A conformal image of the disc, of degree 7

The region is the image of |z| < 1 under f = z + z⁶/12 − z⁷/14. Bound the lowest eigenvalue λ of the continuum −∇² with a hard wall.

Bounds are rounded outwards (lower ones down, upper ones up). Gaps and percentages come from the printed bounds.

Here f′ = 1 + z⁵/2 − z⁶/2, and 1/2 + 1/2 ≤ 1, so Re f′ > 0 and f is one-to-one, though the wall has a cusp wherever f′ vanishes on the rim. Pulled back to the disc, with z = r exp(iθ), the problem is −∇²ψ = λ|f′|²ψ. The area is π(1 + 1/24 + 1/28) ≤ 1.07739π, so with j = 2.4048255…, Faber–Krahn gives λ ≥ j²/1.07739 ≥ 5.367. The trial state 1 − r² gives λ ≤ 1/(1/6 + 1/1344 + 1/2016) ≤ 5.956. The torsion function solves −∇²w₁ = |f′|² term by term:

source | term of w₁ | ∫source×w₁/π
1 | (1 − r²)/4 | 49/384
r¹⁰/4 | (1 − r¹²)/576 | 0.00155
r¹²/4 | (1 − r¹⁴)/784 | 0.00117
−r¹¹/2 × cos θ | −(r − r¹³)/336 × cos θ | 0.00005
r⁵ × cos 5θ | (r⁵ − r⁷)/24 × cos 5θ | 1/2016
−r⁶ × cos 6θ | −(r⁶ − r⁸)/28 × cos 6θ | 1/3136

The last column adds up to m₁ ≤ 0.13119. The disc with the same torsional rigidity πm₁ has a lower level (Kohler-Jobin), so λ ≥ j²/√(8m₁) ≥ 5.6451. Iterate −∇²wₙ₊₁ = |f′|²wₙ exactly, with mₙ = ∫|f′|²wₙ/π and m₀ = area/π. Then wₙ has the energy m₂ₙ₋₁/m₂ₙ, an upper bound, and the variance m₂ₙ₋₂/m₂ₙ − (m₂ₙ₋₁/m₂ₙ)². From below, Payne–Rayner's (∫ψ)² ≥ (4π/λ)∫ψ² gives λ²ⁿ⁺¹ ≥ 4/m₂ₙ, and Temple can use λ₂ ≥ 10.7, twice Faber–Krahn's bound (Krahn–Szegő).

n | m₂ₙ₋₁ | m₂ₙ | variance | Payne–Rayner | Temple | upper | Temple's gap/upper | time so far
1 | 0.13118848 | 0.021853365 | 13.263 | 5.6778 | 3.179 | 6.004 | 47% | 2 ms
2 | 0.0037726027 | 0.00065517049 | 0.20 | 5.7166 | 5.718 | 5.759 | 0.71% | 20 ms
3 | 0.00011390616 | 1.9807630×10⁻⁵ | 0.00704 | 5.7265 | 5.7491 | 5.750621 | 0.026% | 90 ms

The best mixtures of the first two, three and four iterates put λ in [5.732, 5.752], [5.750266, 5.750324] and [5.750316, 5.750318]. Against the last upper bound, Faber–Krahn is 6.7% too low, and Kohler-Jobin 1.8%.